A moment bootstrap for the spinless t–V model on a two-dimensional net with four-rings, 8-rings and three sites per cell at n = 1/2

Spinless fermions move on an infinite two-dimensional lattice with sites A, B and C in each cell. Each cell's bonds, with the far end's cell offset in brackets, are of three types:
  α: A–B
  β: B–C, A–C(0,1)
  γ: A–B(1,1), B–A(1,1)
Coordination numbers are 4 for A and B, and 2 for C.

  H = Σ_bonds [−t T_ij + V q_i q_j],

with T_ij = c†_i c_j + h.c. and q_i = n_i − ½. Here t = 1 and V = 0.5. There are n = 1/2 fermions per site, or 3/2 per cell, and e is the ground-state energy per site. Which families of operators raise the lower bound on e most?

Bounds on e are rounded outwards (lower ones down, upper ones up), and a tiny safety margin can shift even round values. Gaps and percentages come from the rounded bounds.

For any operators O_a, the matrix ⟨O_a† O_b⟩ is positive semidefinite. The expectation values (moments) of a ground state averaged over the symmetries of H, particle–hole included, obey this. So the least energy of all symmetric moments that do, and that have the given density, is a lower bound, which a sum of squares certifies. Sites are named by position, so B10 is site B of cell (1,0). The equations of motion
  [c(A11), H] = −[c(B00) + c(B11) + c(C12) + c(B22)] + 0.5 [q(B00) + q(B11) + q(C12) + q(B22)] c(A11),
  [c(C01), H] = −[c(A00) + c(B01)] + 0.5 [q(A00) + q(B01)] c(C01)
suggest which O to try.

Positive density matrices on single bonds, kept throughout, give e ≥ −1.8751. At that optimum the amplitudes g = ⟨c†_i c_j⟩ around site A have Σg² = 4 × 0.500² ≈ 1.000, above Pauli's limit ⟨n⟩(1 − ⟨n⟩) = 0.500 × 0.500 ≈ 0.250. Operators are taken from windows: those of radius 0 to 3, counted in bonds, around the sites A00 B00 A11 B11 A22 B22 A33 B33 hold 8, 20, 36 and 60 sites. Taking as O every c_i and c†_i in the largest window gives −0.9883. With windows of radius 0, 1, 2 and 3 this bound is −1.3795, −1.0697, −1.0038 and −0.9883.

Upper bounds come from trial states. Uncorrelated sites, filled at random, have energy 0. A Hartree–Fock state in a doubled cell (densities that differ by up to 0.22 on equivalent sites) gives e ≤ −0.8086. Separate strips holding 9/10 of the bonds, in matrix-product states of bond dimension 50, give e ≤ −0.7565. A gap is the distance from a lower bound to −0.8086, relative to the energy 0.8086 gained over the uncorrelated sites.

Each round now tries every remaining family and keeps the best. One-site operators fill the window of radius 3, and the others that of radius 2, which has 42 bonds. Here a pair i, j is a bond; l is two bonds from i. Adjoints are included. The 7-site ρ is the density matrix of the sites A00 B00 A11 B11 C11 A22 B22. A ground state also has ⟨[H, O]⟩ = 0, which is tried for number-conserving O of low degree whose equation needs no new moments. Trials above a size limit were skipped. Each entry is the rise of the rounded lower bound, in percent of the distance 0.1797 from −0.9883 to the upper bound, and 0 stands for anything under 0.05.
family | new moments at first | round 1 | round 2 | round 3 | round 4
{n_i, c†_i c_j} | 273 | 45.6 | 1.1 | kept | kept
c_i c_j | 87 | 0 | 0 | 0 | 0
q_i c_j | 297 | 78.6 | kept | kept | kept
c†_i c_l | 605 | 0 | 0 | not tried | not tried
q_i c_l | 934 | 0 | not tried | not tried | not tried
7-site ρ | 408 | 57.4 | 0.6 | 0.2 | 0.2
⟨[H, O]⟩ = 0 | 0 | no equations | 0.1 | 0.2 | kept
Most of what 7-site ρ offered in round 1 is also supplied by q_i c_j. Most of what {n_i, c†_i c_j} offered in round 1 is also supplied by q_i c_j.

In the ladder each row adds to those above it. The last columns are some uncertified means at one optimum. Sums and limits use their unrounded values.
added | moments | largest matrix | seconds for this solve alone | lower bound | gap | T_ij on α | T_ij on β | q_i q_j on β | T_ij on γ | q_i q_j on γ | Σg² | Pauli's limit
bonds only | 6 | 2 | <0.1 | −1.8751 | 132% | 1.000 | 1.000 | −0.250 | 1.000 | −0.250 | 1.000 | 0.250
c_i | 57 | 60 | <0.1 | −0.9883 | 22% | 0.295 | 0.602 | −0.250 | 0.420 | −0.250 | 0.201 | 0.250
q_i c_j | 354 | 144 | 0.4 | −0.8470 | 4.7% | 0.297 | 0.604 | −0.119 | 0.397 | −0.088 | 0.192 | 0.250
{n_i, c†_i c_j} | 617 | 145 | 1 | −0.8451 | 4.5% | 0.297 | 0.602 | −0.118 | 0.401 | −0.081 | 0.193 | 0.250
⟨[H, O]⟩ = 0 | 617 | 145 | 1 | −0.8447 | 4.5% | 0.292 | 0.609 | −0.118 | 0.396 | −0.080 | 0.193 | 0.250
7-site ρ | 986 | 145 | 2 | −0.8443 | 4.4% | 0.291 | 0.609 | −0.119 | 0.397 | −0.079 | 0.193 | 0.250

From the bound −0.8443 after round 4, leaving out c_i costs 0.0936; q_i c_j costs 0.0312; {n_i, c†_i c_j} costs 0.0014; ⟨[H, O]⟩ = 0 costs 0.0005; 7-site ρ costs 0.0004.

The gap 0.0357 of the best bound splits among the terms of H by the difference of their uncertified means:
term | coefficient per site | mean in the bound | in the best trial state | part of the gap
T_ij on α bonds | −1/3 | 0.29097 | 0.30001 | −0.0030
q_i q_j on α bonds | 1/6 | −0.06130 | −0.03481 | 0.0044
T_ij on β bonds | −2/3 | 0.60926 | 0.58698 | 0.0149
q_i q_j on β bonds | 1/3 | −0.11902 | −0.09749 | 0.0072
T_ij on γ bonds | −2/3 | 0.39727 | 0.39314 | 0.0028
q_i q_j on γ bonds | 1/3 | −0.07902 | −0.05095 | 0.0094

Result: −0.8443 ≤ e ≤ −0.8086, a gap of 4.4%.